A trapped particle with a non-parabolic dispersion

(a) A particle on the line has the energy K + 9x², with ħ = 1 and K = 18p⁶ + 18p², where p is its momentum. Enclose its lowest level, written 9E₀.
(b) As in (a), with K = 36p⁶ + 18p².

Bounds are rounded outwards (lower ones down, upper ones up). Gaps and percentages come from the rounded numbers as printed.

(a) In momentum space the trap acts as the kinetic energy and K as the potential. Renaming p as x and dividing by 9 gives H = −d²/dx² + V. Here V = 2x⁶ + 2x². The ground state has no node, so work among even states. By symmetry all formulas are written for x > 0.

For real W(x), integrating ‖ψ′ + Wψ‖² by parts gives H = A†A + U, with A = d/dx + W and U = V + W′ − W² (W(0) = 0 leaves no boundary term). As A†A ≥ 0, E₀ ≥ inf U, and a number lies under U if the difference can be written with no negative term.

With W = ax, U = 2x⁶ + (2 − a²)x² + a, and inf U is largest near a = 1.61. For W = 3x/2,
  W′ = 3/2 and W² = 9x²/4
  U = 2x⁶ − x²/4 + 3/2
  U − 93/64 = 2x⁶ − x²/4 + 3/64 = (x² − 1/4)²(2x² + 3/4) + x⁴/4 ≥ 0
so E₀ ≥ 93/64 > 1.453.

With W = bx³ + ax, U = (2 − b²)x⁶ − 2abx⁴ + (−a² + 3b + 2)x² + a, and inf U is largest near a = 1.77 and b = 0.624. For W = 3x³/5 + 53x/30,
  W′ = 9x²/5 + 53/30 and W² = 9x⁶/25 + 53x⁴/25 + 2809x²/900
  U = 41x⁶/25 − 53x⁴/25 + 611x²/900 + 53/30
  U − 1421/810 = 41x⁶/25 − 53x⁴/25 + 611x²/900 + 1/81 = (x² − 2/3)²(41x²/25 + 11/480) + (7/160)(x² − 2/9)² ≥ 0
so E₀ ≥ 1421/810 > 1.754.

With W = kx³ + bx² + ax, U = (2 − k²)x⁶ − 2bkx⁵ − (2ak + b²)x⁴ − 2abx³ + (−a² + 3k + 2)x² + 2bx + a, and inf U is largest near a = 1.88, b = −0.339 and k = 0.949. For W = x³ − 2x²/5 + 19x/10,
  W′ = 3x² − 4x/5 + 19/10 and W² = x⁶ − 4x⁵/5 + 99x⁴/25 − 38x³/25 + 361x²/100
  U = x⁶ + 4x⁵/5 − 99x⁴/25 + 38x³/25 + 139x²/100 − 4x/5 + 19/10
  U − 179/100 = (x − 11/12)²[(x − 1/4)²(x² + 47x/15 + 769/600) + (1/4)(x − 9/20)² + 43x/12100 + 19/105600] + 6307x³/261360 + 359x²/25344 ≥ 0
so E₀ ≥ 179/100 = 1.79.

Upper bound. The mean energy of any trial state is at least E₀. The state ψ = e^(−ax²/2) has ⟨xⁿ⁺²⟩/⟨xⁿ⟩ = (n + 1)/(2a), and kinetic energy a/2. So ⟨H⟩ = a/2 + 15/(4a³) + 1/a, which has a minimum near a = 2.42, and a = 5/2 gives E₀ ≤ 5/4 + 6/25 + 2/5 = 189/100 = 1.89.

A more flexible state does better. Take ψ = (1 + 5x²/4)φ with φ = e^(−15x²/8), so that ψ′/φ = −75x³/16 − 5x/4. Averaging over the normalized φ², ⟨xⁿ⁺²⟩/⟨xⁿ⟩ = 2(n + 1)/15, so ⟨x²⟩ = 2/15, ⟨x⁴⟩ = 4/75, ⟨x⁶⟩ = 8/225, ⟨x⁸⟩ = 112/3375 and ⟨x¹⁰⟩ = 224/5625. Then
  norm = ⟨25x⁴/16 + 5x²/2 + 1⟩ = 1/12 + 1/3 + 1 = 17/12
  kinetic = ⟨5625x⁶/256 + 375x⁴/32 + 25x²/16⟩ = 25/32 + 5/8 + 5/24 = 155/96
  potential = ⟨25x¹⁰/8 + 5x⁸ + 41x⁶/8 + 5x⁴ + 2x²⟩ = 28/225 + 112/675 + 41/225 + 4/15 + 4/15 = 679/675
and E₀ ≤ (155/96 + 679/675)/(17/12) = 56603/30600 < 1.850.

So 1.790 ≤ E₀ ≤ 1.850, a gap of 3.3% of the zero-point energy. Numerically (uncertified) E₀ ≈ 1.8399. On the same scale the lower bounds 1.453, 1.754 and 1.790 miss it by 21%, 4.7% and 2.7%, and the upper bounds 1.890 and 1.850 by 2.7% and 0.55%.

(b) Here V = 4x⁶ + 2x².

With W = ax, U = 4x⁶ + (2 − a²)x² + a, and inf U is largest near a = 1.73. For W = 3x/2,
  W′ = 3/2 and W² = 9x²/4
  U = 4x⁶ − x²/4 + 3/2
  U − 79/54 = 4x⁶ − x²/4 + 1/27 = (x² − 1/6)²(4x² + 4/3) + x²/12 ≥ 0
so E₀ ≥ 79/54 > 1.462.

With W = bx³ + ax, U = (4 − b²)x⁶ − 2abx⁴ + (−a² + 3b + 2)x² + a, and inf U is largest near a = 1.94 and b = 0.953. For W = 15x³/16 + 31x/16,
  W′ = 45x²/16 + 31/16 and W² = 225x⁶/256 + 465x⁴/128 + 961x²/256
  U = 799x⁶/256 − 465x⁴/128 + 271x²/256 + 31/16
  U − 31/16 = 799x⁶/256 − 465x⁴/128 + 271x²/256 = (799/256)x²(x² − 465/799)² + 19x²/12784 ≥ 0
so E₀ ≥ 31/16 > 1.937.

Upper bound. The state ψ = e^(−ax²/2) has ⟨xⁿ⁺²⟩/⟨xⁿ⟩ = (n + 1)/(2a), and kinetic energy a/2. So ⟨H⟩ = a/2 + 15/(2a³) + 1/a, which has a minimum near a = 2.79, and a = 3 gives E₀ ≤ 3/2 + 5/18 + 1/3 = 19/9 < 2.112.

A more flexible state does better. Take ψ = (1 + 3x²/2)φ with φ = e^(−9x²/4), so that ψ′/φ = −27x³/4 − 3x/2. Averaging over the normalized φ², ⟨xⁿ⁺²⟩/⟨xⁿ⟩ = (n + 1)/9, so ⟨x²⟩ = 1/9, ⟨x⁴⟩ = 1/27, ⟨x⁶⟩ = 5/243, ⟨x⁸⟩ = 35/2187 and ⟨x¹⁰⟩ = 35/2187. Then
  norm = ⟨9x⁴/4 + 3x² + 1⟩ = 1/12 + 1/3 + 1 = 17/12
  kinetic = ⟨729x⁶/16 + 81x⁴/4 + 9x²/4⟩ = 15/16 + 3/4 + 1/4 = 31/16
  potential = ⟨9x¹⁰ + 12x⁸ + 17x⁶/2 + 6x⁴ + 2x²⟩ = 35/243 + 140/729 + 85/486 + 2/9 + 2/9 = 1393/1458
and E₀ ≤ (31/16 + 1393/1458)/(17/12) = 33743/16524 < 2.043.

So 1.937 ≤ E₀ ≤ 2.043, a gap of 5.2% of the zero-point energy. Numerically (uncertified) E₀ ≈ 2.0303. On the same scale the lower bounds 1.462 and 1.937 miss it by 28% and 4.6%, and the upper bounds 2.112 and 2.043 by 4.0% and 0.63%.